Effective mass along ∇x from the ground state's density, in a tetragonal lattice with space group P4̄2c

In the infinite continuum, H = −∇² + (∇²√ρ)/√ρ has ground state √ρ, where

ρ = 1 − 0.2 C₁ + 0.25 C₂ − 0.5 C₃
C₁ = cos x + cos y
C₂ = cos x sin z − cos y sin z
C₃ = sin x sin y sin 2z

The coordinates are the phases of the reciprocal basis vectors, in which ∇² = ∂x² + ∂y² + 0.75∂z². For small k along ∇x the lowest band is φ|k|². Bound φ = m/m*, which is also a mean-field condensate's superfluid fraction at this density.

Bounds are rounded outwards (lower ones down, upper ones up). Percentages come from the printed numbers.

For periodic u, the state √ρ exp(iκ(x + u)) has energy κ²J, where J = ⟨ρ|∇(x + u)|²⟩ is a mean over the cell. The best u is exact to order κ², so φ = min J. Subdividing the cell proves 0.37 ≤ ρ ≤ 1.63, so φ ≥ 0.37. By Cauchy–Schwarz, any conserved current also gives a lower bound. A uniform one gives φ ≥ 1/⟨1/ρ⟩ ≥ 0.88, and straight streamlines (Leggett) the mean of each line's harmonic mean, φ ≥ 0.92. At fixed x, ρ averages to 1 − 0.2 cos x, so the best u(x) gives the harmonic mean of that, φ ≤ 0.980.

Any u has a residual r = ∇·ρ∇(x + u), and correcting it would lower J by exactly ⟨r (−∇·ρ∇)⁻¹ r⟩. Replacing ρ there by its extremes puts the minimum between J − R/0.37 and J − R/1.63, where R = ⟨r (−∇²)⁻¹ r⟩. These 21 waves are needed, with −∇²f = tf:

wave | t | mean square
f₁ = sin x | 1 | 1/2
f₂ = sin x sin z | 1.75 | 1/4
f₃ = cos x sin y sin 2z | 5 | 1/8
f₄ = sin y cos z | 1.75 | 1/4
f₅ = sin x cos y | 2 | 1/4
f₆ = sin x cos y sin z | 2.75 | 1/8
f₇ = sin 2x | 4 | 1/2
f₈ = sin y sin 2z | 4 | 1/4
f₉ = sin 2x sin z | 4.75 | 1/4
f₁₀ = sin x cos y cos 2z | 5 | 1/8
f₁₁ = cos 2x sin y cos z | 5.75 | 1/8
f₁₂ = cos x sin 2y cos z | 5.75 | 1/8
f₁₃ = sin 2x cos 2z | 7 | 1/4
f₁₄ = sin y cos 3z | 7.75 | 1/4
f₁₅ = sin 2x cos 2y | 8 | 1/4
f₁₆ = cos 2x sin y sin 2z | 8 | 1/8
f₁₇ = cos x sin 2y sin 2z | 8 | 1/8
f₁₈ = cos 2x sin y cos 3z | 11.75 | 1/8
f₁₉ = cos x sin 2y cos 3z | 11.75 | 1/8
f₂₀ = sin 2x cos 4z | 16 | 1/4
f₂₁ = sin 2x cos 2y cos 4z | 20 | 1/8

∇x·∇C₁ = −f₁, ∇x·∇C₂ = −f₂ and ∇x·∇C₃ = f₃. So u = 0 has r = 0.2 f₁ − 0.25 f₂ − 0.5 f₃ and R = 0.2²×(1/2)/1 + 0.25²×(1/4)/1.75 + 0.5²×(1/8)/5 ≈ 0.03518, giving 0.904 ≤ φ ≤ 0.979, which gains nothing from below. Next vary u in f₁, f₂ and f₃.

−∇·(C₁∇f₁) = f₅ + f₇
−∇·(C₂∇f₁) = −f₆ + f₉
−∇·(C₃∇f₁) = −f₁₆
−∇·(C₁∇f₂) = (7/4) f₆ + (11/8) f₉
−∇·(C₂∇f₂) = −(1/2) f₅ + (1/2) f₇ + (5/4) f₁₀ − (7/8) f₁₃
−∇·(C₃∇f₂) = −(3/16) f₄ − (5/16) f₁₁ − (9/16) f₁₄ + (17/16) f₁₈
−∇·(C₁∇f₃) = 2 f₈ + 3 f₁₆ + 3 f₁₇
−∇·(C₂∇f₃) = (5/8) f₄ + (9/8) f₁₁ − (9/8) f₁₂ − (11/8) f₁₄ − (15/8) f₁₈ + (15/8) f₁₉
−∇·(C₃∇f₃) = (1/4) f₇ − (1/2) f₁₅ − f₂₀ + (5/4) f₂₁

With coefficients c₁, c₂ and c₃, J = 1 − 0.2 c₁ + 0.125 c₂ + 0.125 c₃ + 0.5 c₁² + 0.4375 c₂² + 0.625 c₃². Near its minimum, u = 0.2 f₁ − 0.14 f₂ − 0.1 f₃ has J ≈ 0.964825 and
r = −0.005 f₂ + 0.02875 f₄ + 0.0225 f₅ + 0.001 f₆ + 0.045 f₇ − 0.04 f₈ − 0.0885 f₉ + 0.04375 f₁₀ + 0.05 f₁₁ − 0.028125 f₁₂ − 0.030625 f₁₃ + 0.005 f₁₄ + 0.025 f₁₅ − 0.16 f₁₆ − 0.06 f₁₇ − 0.12125 f₁₈ + 0.046875 f₁₉ + 0.05 f₂₀ − 0.0625 f₂₁.
Then R ≈ 0.001823 (its largest parts being 23% from f₉, 22% from f₁₆ and 14% from f₇), so 0.9598 ≤ φ ≤ 0.9638. The best u has the symmetry of ∇x·∇ρ, and all such waves up to a cutoff give:

symmetrized waves in u | J ≤ | φ ≥ | φ ≤ | width/(1 − φ) | time
15 with t ≤ 5 | 0.9638 | 0.9612 | 0.9633 | 5.6% | 10 ms
33 with t ≤ 9 | 0.96314 | 0.96217 | 0.96292 | 2.0% | 5 ms
76 with t ≤ 16 | 0.96282 | 0.96262 | 0.96278 | 0.43% | 14 ms
168 with t ≤ 26.75 | 0.962746 | 0.962720 | 0.962740 | 0.054% | 6 ms
374 with t ≤ 45.75 | 0.9627347 | 0.9627333 | 0.9627344 | 0.0030% | 30 ms

So 1.0387080 ≤ m*/m ≤ 1.0387093. Second order in ρ − 1 gives 1 − 0.03518, which is provably too high, by about 5.6% of 1 − φ. Along ∇z, φ lies in [0.9658, 0.9659], so that direction is lighter.

Changing the modulation gives:

ρ | second order | certified φ
1 − 0.1 C₁ + 0.125 C₂ − 0.25 C₃ | 0.9912 | [0.9910, 0.9911]
1 + 0.25 C₂ − 0.5 C₃ | 0.9848 | [0.9841, 0.9842]
1 − 0.2 C₁ − 0.5 C₃ | 0.9738 | [0.9727, 0.9728]
1 − 0.2 C₁ + 0.25 C₂ | 0.9711 | [0.9700, 0.9701]